Bose–Hubbard model on the maple-leaf lattice at fixed chemical potential: moment bootstrap

Each site of the infinite maple-leaf lattice (the 3.3.3.3.6 tiling, whose bonds form disjoint hexagons, disjoint triangles and dimers) holds any number of bosons, n = b†b. A site has 2 hexagon bonds, 2 triangle bonds and 1 dimer bond.
H = −Σ_hexagon (b_i†b_j + h.c.) − ½ Σ_triangle (b_i†b_j + h.c.) − 2 Σ_dimer (b_i†b_j + h.c.) + 20 Σ n_i(n_i − 1) − 2 Σ n_i.
Bound e, the lowest energy per site over all particle numbers.

Bounds and proved ranges are rounded outwards (lower ends down, upper ends up). Gaps come from the rounded bounds.

For a first lower bound, dropping (b_i − b_j)†(b_i − b_j) ≥ 0 from every bond leaves 20n(n − 1) − 7n on each site. For n = 0, 1, 2, … this convex function starts 0, −7, 26, 99, so e ≥ −7.

Trial states give the upper bounds −2.672 from a mean-field product with ⟨n⟩ = 0.71 and |⟨b⟩| = 0.55; −2.782 from a product of clusters of 4 sites.

The bootstrap works with the moments of a large periodic lattice's ground state, which stays a ground state when averaged over the space group, complex conjugation and the global phase. Let 1 be a neighbour of site 0 across a hexagon bond, 2 be a neighbour across a triangle bond and 3 be a neighbour across a dimer bond, and average over the choices. Then
e = −2⟨n⟩ + 20⟨b†²b²⟩ − 2⟨b₀†b₁⟩ − ⟨b₀†b₂⟩ − 2⟨b₀†b₃⟩.
Minimizing this under constraints that the ground state obeys gives a lower bound. For any operators O, the matrix ⟨O†O′⟩ is positive (positivity), and ⟨[H, O]⟩ = 0 (stationarity). As no O can lower the energy, the matrix G(O, O′) = ½⟨O†[H, O′] + O′†[H, O]⟩ is positive too (stability). For example,
G(b, b) = 2⟨n⟩ − 40⟨b†²b²⟩ + 2⟨b₀†b₁⟩ + ⟨b₀†b₂⟩ + 2⟨b₀†b₃⟩
G(b†, b†) = −2 + 78⟨n⟩ + 40⟨b†²b²⟩ − 2⟨b₀†b₁⟩ − ⟨b₀†b₂⟩ − 2⟨b₀†b₃⟩
G(n, n) = 2⟨b₀†b₁⟩ + ⟨b₀†b₂⟩ + 2⟨b₀†b₃⟩
G(b², b²) = −36⟨b†²b²⟩ − 80⟨b†³b³⟩ + 4⟨b₀†²b₀b₁⟩ + 2⟨b₀†²b₀b₂⟩ + 4⟨b₀†²b₀b₃⟩
G(b†b², b†b²) = −38⟨b†²b²⟩ − 118⟨b†³b³⟩ − 40⟨b†⁴b⁴⟩ + 4⟨b₀†²b₀b₁⟩ + 2⟨b₀†²b₀b₂⟩ + 4⟨b₀†²b₀b₃⟩ + 2⟨b₀†³b₀²b₁⟩ + ⟨b₀†³b₀²b₂⟩ + 2⟨b₀†³b₀²b₃⟩
G(b†², b†²) = 72 + 624⟨n⟩ + 516⟨b†²b²⟩ + 80⟨b†³b³⟩ − 8⟨b₀†b₁⟩ − 4⟨b₀†b₂⟩ − 8⟨b₀†b₃⟩ − 4⟨b₀†²b₀b₁⟩ − 2⟨b₀†²b₀b₂⟩ − 4⟨b₀†²b₀b₃⟩
G(b, b†b²) = −38⟨b†²b²⟩ − 40⟨b†³b³⟩ + 2⟨b₀†²b₀b₁⟩ + ⟨b₀†²b₀b₂⟩ + 2⟨b₀†²b₀b₃⟩

The first rung is positivity for the operators 1, b₀², b₀³, and b, b† and n on site 0 and its 5 neighbours. Later rungs add stationarity and stability, which grow with the moments in use, and these groups of operators with their adjoints (not counting any that the first rung has):
hops (10 operators): b_i†b_j, n_j on bonds at site 0
far (48 operators): b within three steps
cubics (52 operators): b_i, n_i b_i, n_i b_j, b_i†b_j² on the hops' bonds
pairs (21 operators): b_i², b_i b_j there
quartics (31 operators): b_i†²b_i², b_i†²b_i b_j, n_i n_j there
integers: ⟨O†(n₀ − m)(n₀ − m − 1)O′⟩ is positive, for m = 0…3 and O of degree 2 or less
Each dual certificate is checked in interval arithmetic. Its residual is controlled by a priori bounds ⟨b†ᵏbᵏ⟩ ≤ 1.2, 0.21, 0.067, 0.023, … for k = 1, 2, …, which follow from G(bᵏ, bᵏ) ≥ 0.

Each row keeps the earlier constraints. Where there was a choice, the first column shows the gap that each candidate would leave, and the best was taken. Gaps to −2.782 are relative to the size of the best trial state's hopping energy, which is 1.65.
gap if added | added | moments | largest matrix | e ≥ | gap | seconds (other candidates excluded)
– | first rung | 19 | 7 | −7.001 | 256% | 0.03
– | stationarity and stability | 42 | 7 | −7.001 | 256% | 0.03
hops 93%, far 256%, cubics 21%, pairs 256%, quartics 256%, integers 252%* | cubics | 278 | 32 | −3.133 | 21% | 0.1
hops 21%, far 18%, pairs 20%, quartics 21%, integers 19% | far | 702 | 56 | −3.080 | 18% | 0.7
hops 18%, pairs 17%, quartics 18%, integers 16% | integers | 994 | 56 | −3.040 | 16% | 2
hops 16%, pairs 16%, quartics 15% | quartics | 1169 | 56 | −3.036 | 15% | 2
hops 14%, pairs 15% | hops | 4377 | 56 | −3.006 | 14% | 81
– | pairs | 4377 | 56 | −3.005 | 14% | 74
The last rung has 578 stationarity equations. Its gap is 53% without stability, 16% without cubics, 16% without quartics, 15% without far, 15% without hops and still 14% without any one of integers, stationarity or pairs. An asterisk means that the solver stalled short of the optimum, and the entry is the best that was certified with those constraints or some of them.

Some optimal moments of the first and last rungs follow. They are uncertified, and quantities at an optimum use their unrounded values. Extremizing a moment on the last rung, with the energy held below the best trial state's, proves a range for it. A dash marks a first-rung moment that isn't in e, or a range that wasn't calculated.
moment | first rung | last rung | proved range
⟨n⟩ | 1.00 | 0.72 | 0.60 to 0.88
⟨b†²b²⟩ | 0.000 | 0.016 | 0.008 to 0.021
⟨b₀†b₁⟩ | 1.00 | 0.36 | 0.23 to 0.42
⟨b₀†b₂⟩ | 1.000 | 0.343 | –
⟨b₀†b₃⟩ | 1.000 | 0.410 | –
⟨n₀n₁⟩ | – | 0.479 | –
⟨b†³b³⟩ | – | 0.0001 | –
At the last optimum, G(b, b†b²)² ≤ G(b, b) G(b†b², b†b²) reads 0.271² ≤ 2.68 × 0.0759. The density is strictly between 0 and 1, which excludes a Mott insulator of integer filling. Maximizing e under the same constraints, with no trial state, gives e ≤ −2.229. In all, −3.005 ≤ e ≤ −2.782. Fitted to the last rung's moments, the operator A ≈ b₀ + 6.16n₀b₀ − 0.4 Σ_hexagon b_j − 0.25 Σ_triangle b_j − 0.65 Σ_dimer b_j + 0.081n₀ Σ_hexagon b_j + 0.12n₀ Σ_triangle b_j + 0.0003n₀ Σ_dimer b_j − 0.35 Σ_hexagon n_j b_j − 0.18 Σ_triangle n_j b_j − 0.63 Σ_dimer n_j b_j has ⟨A†A⟩ = 0.0017 before rounding, against 0.72 for its first term alone, so its square is a nearly tight constraint.

With stationarity, stability, cubics, far and integers added, at other chemical potentials:
coefficient of Σ n | e ≥ | trial state's e | ⟨n⟩
−12 | −12.370 | −12.317 | 0.986 to 1.005
−22 | −22.383 | −22.317 | 0.995 to 1.012